Lower bounds from spin-reflection positivity for a C₁₀H₁₀ hydrocarbon with one octagon in the Hubbard model

The molecule is C₁₀H₁₀, with the SMILES C=C1C=CC=CC=CC1=C. Its 10 carbons, numbered in that order, have one π orbital each, and the 10 bonds are 1–2–…–10 and 2–9. The Hamiltonian is H = −t Σ hᵢⱼ + U Σ nᵢ↑nᵢ↓, where hᵢⱼ = Σσ (c†ᵢσ cⱼσ + h.c.) hops along a bond. Here t = 1 and U = 8, so energies are in units of t.

E(M) is the lowest energy of this finite lattice model with 10 π electrons and Sᶻ = M, that is, with total spin at least M. We certify these energies and the spin gap.

Bounds are rounded outwards (lower ones down, upper ones up), unless marked ≈. Differences and percentages come from the printed numbers, and errors marked < are rounded up.

Atoms 1, 3, 5, 7 and 9 form one sublattice, against five in the other, and we start from half the difference, M = 0. Exchange particles and holes for the down spins, with a sign on one sublattice. A state becomes a 252×252 matrix W, indexed by the occupations a of five up electrons and b of five down holes. H acts as L(W) = TW + WT + D∘W, where T is the spinless hopping, ∘ multiplies entries, and D(a, b) = 40 − 8a·b. The cross term is minus a Gram matrix.

Replacing a Hermitian W by |W| can't raise that term and changes no other, so some lowest state has W₀ ⪰ 0 (Lieb). If W ≻ 0 and L(W) ⪰ eW, then E(0) tr(W₀W) = tr(W₀L(W)) ≥ e tr(W₀W). This matrix form of Barta's bound needs only 252×252 factorizations for 63,504 amplitudes. The Hückel levels are ±2.170, ±1.618, ±1.481, ±0.618 and ±0.311. W = 1 has L(W) = 2T, so the lowest five give e ≈ 2×(−6.198) = −12.396. The best determinant found gives −2.45325 and a converged Lanczos vector −3.25256. Errors below are measured from the latter, as shares of the correlation energy between the two, 0.79931.

The matrix exp(−βT) is a projected spin-density-wave state, and multiplying its entries by exp(−gD), a Gutzwiller factor, keeps it positive. With tr W² = 1 and δ = 10⁻⁷ added to the diagonal, the largest e and the Rayleigh quotient bracket E(0) (a dash is below −100):

β | g = 0 | g = 0.05 | g = 0.1 | g = 0.2 | g = 0.3
0.1 | [−8.1, −1.7] | [−9.4, −1.2] | [−10.3, −0.9] | [−11.5, −0.4] | [−12.0, −0.1]
0.2 | [−4.9, −2.59] | [−6.9, −2.1] | [−8.5, −1.6] | [−10.5, −0.8] | [−11.5, −0.3]
0.3 | [−11.8, −2.63] | [−4.9, −2.63] | [−6.9, −2.1] | [−9.6, −1.1] | [−11.1, −0.5]
0.5 | [−47, −1.3] | [−10.6, −2.72] | [−4.5, −2.79] | [−8.1, −1.7] | [−10.3, −0.8]
1 | [–, 2.8] | [−34, −1.0] | [−9.6, −2.72] | [−6.1, −2.56] | [−8.9, −1.4]
2 | [–, 6.2] | [−54, 1.3] | [−20, −1.5] | [−8.5, −2.73] | [−8.7, −1.7]

The best lower bound here, at β = 0.5 and g = 0.1, errs by 156%, and the best upper bound, at the same point, by 58%. Lanczos vectors grown from W = 1 needn't be positive, so δ is tuned for their lower bounds.

steps | least eigenvalue of W | δ | E(0) ≥ | error | E(0) ≤ | error
4 | 0.003 | 0.03 | −4.88 | 204% | −2.759 | 62%
8 | −0.01 | 0.03 | −5.20 | 244% | −3.129 | 15%
12 | −0.002 | 0.01 | −5.61 | 295% | −3.215 | 4.7%
16 | 0.001 | 0.01 | −5.20 | 244% | −3.2425 | 1.3%
24 | 5×10⁻⁴ | 0.001 | −3.66 | 51% | −3.25231 | 0.031%
32 | 4×10⁻⁴ | 3×10⁻⁴ | −3.39 | 17% | −3.25255 | 0.0013%
48 | 5×10⁻⁴ | 10⁻⁵ | −3.2566 | 0.51% | −3.25256 | <0.002%

After 119 Lanczos steps, W's eigenvalues begin 0.437, 0.392, 0.232, 0.228 and 0.228. With δ = 10⁻⁹ it proves −3.25258 ≤ E(0) ≤ −3.25256, in 0.9 s. Other sectors go the same way.

M | size of W | free electrons | E(M) ≥ | E(M) ≤ | E(M) − E(M − 1)
0 | 252 | −12.396 | −3.2526 | −3.2525 | –
1 | 210 | −11.774 | −3.0981 | −3.0980 | [0.1544, 0.1546]
2 | 120 | −10.538 | −2.7010 | −2.7009 | [0.3970, 0.3972]
3 | 45 | −7.576 | −2.0058 | −2.0057 | [0.6951, 0.6953]
4 | 10 | −4.340 | −1.1155 | −1.1154 | [0.8902, 0.8904]
5 | 1 | 0.000 | 0.0000 | 0.0000 | [1.1154, 1.1155]

So the ground state is a singlet, and the lowest state of higher spin is 0.1544 to 0.1546 above it, against 0.622 for free electrons.